Closed-form bounds for a C₂₀H₁₄ hydrocarbon with four hexagons in the Hubbard model

The molecule is C₂₀H₁₄, with the SMILES C=C1C=C(C2=CC=CC=C2)C2=CC=CC3=CC=CC1=C32. Its 20 carbons, numbered in that order, have one π orbital each, and the 23 bonds are 1–2–…–10, 11–12–…–20, 2–19, 4–11, 5–10, 11–20 and 15–20. The Hamiltonian is H = −t Σ hᵢⱼ + U Σ nᵢ↑nᵢ↓, where hᵢⱼ = Σσ (c†ᵢσ cⱼσ + h.c.) hops along a bond. Here t = 1 and U = 6, so energies are in units of t.

We bracket E₀, the lowest energy of this finite lattice model with 20 π electrons, from the bond graph and its spectrum. Working figures are rounded, while bounds come from interval arithmetic.

Bounds are rounded outwards (lower ones down, upper ones up), and working figures to the nearest. Gaps and percentages come from the printed bounds.

The graph is bipartite, with the 10 atoms 1, 3, 5, 7, 9, 11, 13, 15, 17 and 19 on one sublattice and 10 on the other, so by Lieb's theorem the ground state has spin 0. Its adjacency matrix A has no zero eigenvalues, and the eigenvalues are ±x, where y = x² solves y¹⁰ − 23y⁹ + 220y⁸ − … + 36 = 0. So x = 2.52607, 2.14135, 1.84010, 1.73205, 1.29147, 1.12967, 1 (twice), 0.78123 and 0.30535. Dropping the repulsion gives E₀ ≥ −2Σx ≥ −27.495.

Langer and Mattis's bound splits H − 30 by spin, into two copies of Tσ + 1.5Σsᵢ(nᵢσ − ½), where Tσ is one spin's hopping and sᵢ = 2nᵢ,−σ − 1 = ±1 is conserved. With s the diagonal matrix of those signs, each is at least −½tr√(A² + 2.25 − 1.5(As + sA)). Changing sign on one sublattice reverses only the last term, so by concavity it can be dropped:
E₀ ≥ 30 − tr√(A² + 2.25) ≈ 30 − 2(2.9379 + 2.6145 + 2.3740 + 2.2913 + 1.9794 + 1.8778 + 2×1.8028 + 1.6912 + 1.5308) = −11.8050, and the certified bound is E₀ ≥ −11.805.

Counting closed walks avoids the eigenvalues. From tr A² = 46, Jensen's inequality gives E₀ ≥ 30 − 20√(23/10 + 2.25) ≥ −12.662. The graph has 23 bonds, 33 two-bond paths, 48 three-bond paths, seven three-armed stars and four 6-cycles, so tr A⁴ = 2×23 + 4×33 = 178 and tr A⁶ = 2×23 + 12×33 + 6×48 + 12×7 + 12×4 = 862. The Gauss rule with these moments of y = x² has nodes at the roots of 361y² − 2263y + 1992, 1.0592 and 5.2095, with weights 14.0207 and 5.9793. It can only overestimate √(y + 2.25), whose fourth derivative is negative, so E₀ ≥ −11.837, which recovers 96% of the 0.857 that Jensen lost.

For upper bounds, let the two spins fill the negative levels of −A with opposite staggered potentials ±Δ. At Δ = 2.6, with ω = √(x² + Δ²), each eigenvalue ±x contributes −x²/ω to the hopping energy and Δ/ω to the total staggered moment.

x | eigenvalues | ω | x²/ω | Δ/ω
2.52607 | 2 | 3.62506 | 1.76025 | 0.71723
2.14135 | 2 | 3.36829 | 1.36134 | 0.77191
1.84010 | 2 | 3.18527 | 1.06301 | 0.81626
1.73205 | 2 | 3.12410 | 0.96028 | 0.83224
1.29147 | 2 | 2.90308 | 0.57453 | 0.89560
1.12967 | 2 | 2.83481 | 0.45017 | 0.91717
1.00000 | 4 | 2.78568 | 0.35898 | 0.93334
0.78123 | 2 | 2.71483 | 0.22481 | 0.95770
0.30535 | 2 | 2.61787 | 0.03562 | 0.99317

The hopping energy is −14.29594, and the moment per atom is m = 0.876796. Each atom's double occupancy is (1 − mᵢ²)/4, and uneven moments only lower the total, so this spin-density wave's repulsion is at most 30(1 − m²) ≈ 6.93686, and E₀ ≤ −7.359. A self-consistent unrestricted determinant reaches −7.380, with |n↑ − n↓| = 0.95 (1), 0.89 (3, 6, 7, 8, 9, 10, 12, 13, 14, 16, 17, 18), 0.85 (4, 20) and 0.84 (2, 5, 11, 15, 19) on the atoms in brackets.

A product of singlets puts the six-electron ground state on the hexagons {5, 6, 7, 8, 9, 10} and {11, 12, 13, 14, 15, 20} (at most −2.6485 each) and the two-electron one on 1–2, 3–4, 16–17 and 18–19 (3 − √13 = −0.6056 each). The other seven bonds average to zero, so E₀ ≤ −7.719.

With the product of singlets, −11.805 ≤ E₀ ≤ −7.719, a gap of 53% of that state's binding energy from separate atoms. Redoing the closed-form constructions at other U, with Δ retuned (to 0, the free determinant, for U ≤ 1), gives:

U | E₀ ≥ | ≤ spin-density wave | ≤ product of singlets | gap to the best of these
0.5 | −25.152 | −24.994 | −21.612 | 0.63%
1 | −23.101 | −22.494 | −19.448 | 2.7%
2 | −19.707 | −17.495 | −15.763 | 13%
4 | −14.919 | −10.555 | −10.651 | 40%
8 | −9.672 | −5.615 | −5.984 | 62%
16 | −5.447 | −2.857 | −3.105 | 75%